Charge transfer with four strictly correlated electrons on 10 sites of a simple cubic lattice

A finite lattice model has four electrons, at most one per site. The sites are A (0,0,0), B (1,0,0), C (4,1,0), D (4,0,1), E (4,1,1), F (5,1,1), G (4,2,1), H (4,0,2), J (4,1,2), K (5,1,2). The Coulomb pair energy 60/r is rounded to w = 60, 42, 35, 30, 27, 19, 18, 17, 16, 15, 14, 13, 13, 12, 11 at squared distances r² = 1, 2, 3, 4, 5, 10, 11, 13, 14, 17, 18, 20, 21, 27, 30. For 0 ≤ x ≤ 0.7 the mean occupations are ρ = A x, B x, C 0.5, D 0.7 − x, E 0.8 − x, F 0.4, G 0.4, H 0.4, J 0.5, K 0.3. A plan is a mixture of configurations (lists of occupied sites) with these means, and V(x) is the least mean repulsion of any plan.

The pair energies are
   B  C  D  E  F  G  H  J  K
A 60 15 15 14 12 13 13 13 11
B    19 19 18 14 16 17 16 13
C       42 60 42 42 27 30 27
D          60 42 30 60 42 35
E             60 60 42 60 42
F                42 35 42 60
G                   27 42 35
H                      60 42
J                         60

Lower bounds. For a potential u on the sites, let c be the least of repulsion minus summed u over the 210 configurations. Averaging over a plan gives V(x) ≥ c + Σ u_i ρ_i(x), a line of slope u_A + u_B − u_D − u_E. Each u below is optimal at the stated x, and a configuration that attains c is in brackets.
1. At x = 0, u = (0, 10, 90, 115, 156, 102, 90, 93, 108, 76) has c = 204 − 379 = −175 (ADEJ) and Σuρ = 441.1 − 261x, so V ≥ 266.1 − 261x.
2. At x = 0.7, u = (0, 9.5, 6, 6, 34, 10, 11.5, 14.5, 32.5, 9.5) has c = 153 − 48 = 105 (ABCJ) and Σuρ = 67.9 − 30.5x, so V ≥ 172.9 − 30.5x.
3. Lines 1 and 2 cross at x ≈ 0.40, where u = (0, 10, 73, 82, 108, 78, 71, 71, 83, 66) has c = 157 − 238 = −81 (ACDJ) and Σuρ = 329.6 − 180x, so V ≥ 248.6 − 180x.
4. Lines 1 and 3 cross at x ≈ 0.22, where u = (0, 10, 76, 84, 123, 88, 79, 71, 95, 76) has c = 169 − 275 = −106 (ACEK) and Σuρ = 360.7 − 197x, so V ≥ 254.7 − 197x.
5. Lines 2 and 3 cross at x ≈ 0.51, where u = (0, 10, 16, 16, 48, 20, 22, 16, 34, 17) has c = 158 − 75 = 83 (ABEK) and Σuρ = 102.9 − 54x, so V ≥ 185.9 − 54x.
6. Lines 1 and 4 cross at x ≈ 0.18, where u = (0, 10, 85, 101, 146, 97, 85, 79, 103, 76) has c = 204 − 350 = −146 (ADEJ) and Σuρ = 408.7 − 237x, so V ≥ 262.7 − 237x.
7. Lines 3 and 4 cross at x ≈ 0.36, where u = (0, 10, 73, 82, 117, 85, 78, 69, 90, 73) has c = 177 − 272 = −95 (ADEK) and Σuρ = 347.2 − 189x, so V ≥ 252.2 − 189x.
8. Lines 3 and 5 cross at x ≈ 0.50, where u = (0, 9, 70, 78, 102, 75, 68, 69, 79, 63) has c = 157 − 227 = −70 (ACDJ) and Σuρ = 314.4 − 171x, so V ≥ 244.4 − 171x.
9. Lines 2 and 5 cross at x ≈ 0.55, where u = (0, 9, 6, 6, 35, 11, 12, 15, 33, 10) has c = 181 − 77 = 104 (ABEJ) and Σuρ = 69.9 − 32x, so V ≥ 173.9 − 32x.
10. Lines 1 and 6 cross at x ≈ 0.14, where u = (0, 10, 90, 106, 156, 102, 90, 84, 108, 76) has c = 204 − 370 = −166 (ADEJ) and Σuρ = 431.2 − 252x, so V ≥ 265.2 − 252x.
11. Lines 4 and 7 cross at x ≈ 0.31, where u = (0, 10, 74, 82, 119, 86, 79, 69, 91, 74) has c = 169 − 267 = −98 (ACEK) and Σuρ = 350.9 − 191x, so V ≥ 252.9 − 191x.
12. Lines 5 and 9 cross at x ≈ 0.55, where u = (0, 10, 14, 14, 44, 18, 20, 16, 34, 17) has c = 158 − 71 = 87 (ABEK) and Σuρ = 95.7 − 48x, so V ≥ 182.7 − 48x.

Upper bounds. At both ends, and wherever the highest line changes, a plan attains it:
x = 0: 0.2 CDFJ + 0.2 CEHK + 0.1 CDEJ + 0.1 DEFJ + 0.1 DEGH + 0.1 DEGJ + 0.1 DEGK + 0.1 EFGH costs 0.2·240 + 0.2·240 + 0.1·294 + 0.1·306 + 0.1·279 + 0.1·294 + 0.1·262 + 0.1·266 = 266.1.
Lines 1 and 10, x = 0.9/9 = 0.1: 0.2 CDFJ + 0.2 CEHK + 0.1 ADEJ + 0.1 BEFH + 0.1 CDGJ + 0.1 DEGJ + 0.1 DEGK + 0.1 EFGH costs 0.2·240 + 0.2·240 + 0.1·204 + 0.1·186 + 0.1·228 + 0.1·294 + 0.1·262 + 0.1·266 = 240.
Lines 10 and 6, x = 2.5/15 = 1/6: 7/30 CDGJ + 0.2 CEHK + 0.1 AEFH + 0.1 BEFH + 0.1 DEGK + 1/15 ADEJ + 1/15 BEFJ + 1/15 CDFJ + 1/15 DFGJ costs (7/30)·228 + 0.2·240 + 0.1·176 + 0.1·186 + 0.1·262 + (1/15)·204 + (1/15)·210 + (1/15)·240 + (1/15)·240 = 223.2.
Lines 6 and 4, x = 8/40 = 0.2: 0.3 CDGJ + 0.2 CEHK + 0.1 ADEK + 0.1 AEFH + 0.1 BEFH + 0.1 BEFJ + 0.1 DFGJ costs 0.3·228 + 0.2·240 + 0.1·177 + 0.1·176 + 0.1·186 + 0.1·210 + 0.1·240 = 215.3.
Lines 4 and 11, x = 1.8/6 = 0.3: 0.3 CDGJ + 0.2 AEHK + 0.2 BEFH + 0.1 ACEK + 0.1 BCFJ + 0.1 DFGJ costs 0.3·228 + 0.2·164 + 0.2·186 + 0.1·169 + 0.1·163 + 0.1·240 = 195.6.
Lines 11 and 7, x = 0.7/2 = 0.35: 0.25 BCFJ + 0.2 AEHK + 0.2 CDGJ + 0.1 AEGH + 0.1 BEFH + 0.05 ADEK + 0.05 CDGK + 0.05 DFGJ costs 0.25·163 + 0.2·164 + 0.2·228 + 0.1·169 + 0.1·186 + 0.05·177 + 0.05·211 + 0.05·240 = 186.05.
Lines 7 and 3, x = 3.6/9 = 0.4: 0.3 BCFJ + 0.2 AEHK + 0.1 ADGJ + 0.1 AEGH + 0.1 BEFH + 0.1 CDGJ + 0.1 CDGK costs 0.3·163 + 0.2·164 + 0.1·155 + 0.1·169 + 0.1·186 + 0.1·228 + 0.1·211 = 176.6.
Lines 3 and 8, x = 4.2/9 = 7/15: 11/30 BCFJ + 2/15 ADGJ + 2/15 AEHK + 0.1 AEGH + 0.1 BDGK + 1/15 ACEH + 1/15 CGHK + 1/30 AEFH costs (11/30)·163 + (2/15)·155 + (2/15)·164 + 0.1·169 + 0.1·148 + (1/15)·171 + (1/15)·200 + (1/30)·176 = 164.6.
Lines 8 and 5, x = 58.5/117 = 0.5: 0.4 BCFJ + 0.2 AEHK + 0.1 ACGH + 0.1 ADGJ + 0.1 AEGH + 0.1 BDGK costs 0.4·163 + 0.2·164 + 0.1·137 + 0.1·155 + 0.1·169 + 0.1·148 = 158.9.
Lines 5 and 12, x = 3.2/6 = 8/15: 1/3 BCFJ + 1/6 AEHK + 2/15 ACGH + 2/15 ADGJ + 1/15 ABEK + 1/15 BFGH + 1/30 ACGJ + 1/30 BDGK + 1/30 BEHK costs (1/3)·163 + (1/6)·164 + (2/15)·137 + (2/15)·155 + (1/15)·158 + (1/15)·151 + (1/30)·155 + (1/30)·148 + (1/30)·174 = 157.1.
Lines 12 and 9, x = 8.8/16 = 0.55: 0.35 BCFJ + 0.15 ACGH + 0.15 ADGJ + 0.15 AEHK + 0.1 ABEK + 0.05 BFGH + 0.05 BGHK costs 0.35·163 + 0.15·137 + 0.15·155 + 0.15·164 + 0.1·158 + 0.05·151 + 0.05·150 = 156.3.
Lines 9 and 2, x = 1/1.5 = 2/3: 0.2 ABFJ + 0.2 ACGH + 0.2 BCFJ + 2/15 ABEK + 2/15 BGHK + 1/30 ACGJ + 1/30 ACHJ + 1/30 ACHK + 1/30 ADGJ costs 0.2·157 + 0.2·137 + 0.2·163 + (2/15)·158 + (2/15)·150 + (1/30)·155 + (1/30)·158 + (1/30)·135 + (1/30)·155 = 4577/30.
x = 0.7: 0.25 ABFJ + 0.2 ACGH + 0.15 BCFJ + 0.15 BGHK + 0.1 ABEK + 0.05 ABCJ + 0.05 ACGJ + 0.05 ACHK costs 0.25·157 + 0.2·137 + 0.15·163 + 0.15·150 + 0.1·158 + 0.05·153 + 0.05·155 + 0.05·135 = 151.55.
Mixing neighbouring plans attains it in between, so V is exact throughout. Its greatest sag below its end-to-end chord is 25.38, and relative to that the largest gap was 60% with 2 lines, 9.6% with 3, 4.3% with 4, 3.4% with 5, 1.5% with 6 to 9, 0.30% with 10 and 0.29% with 11.

At a kink two potentials are optimal, so their difference stops a combination of counts n from fluctuating:
x | slope | in every optimal plan
0.1 | −261 → −252 | n(DH) = 1
1/6 | −252 → −237 | n(ABK) − n(E) = 0
0.2 | −237 → −197 | 23n(E) + 17n(D) + 9n(CF) + 8n(HJ) + 6n(G) = 40, and also n(EG) = 1
0.3 | −197 → −191 | n(ABG) − n(EJ) = 0
0.35 | −191 → −189 | n(ABDH) − n(E) = 1
0.4 | −189 → −180 | 9n(H) + 7n(ABCD) − 2n(E) = 14, and also n(ABCDH) = 2
7/15 | −180 → −171 | 3n(A) + 2n(B) + n(H) − n(DJ) − 3n(E) = 1
0.5 | −171 → −54 | 55n(B) + 54n(A) + 9n(J) + 8n(GK) + n(H) − n(F) − 8n(D) = 63, and also n(AB) = 1
8/15 | −54 → −48 | 2n(E) + n(CDFG) = 2
0.55 | −48 → −32 | 8n(A) + 7n(BHJ) + n(FK) − n(E) = 15, and also n(ABHJ) = 2
2/3 | −32 → −30.5 | 2n(B) + n(ACD) − n(EF) = 2
For any bias b between −171 and −54, V(x) − bx is least at x = 0.5.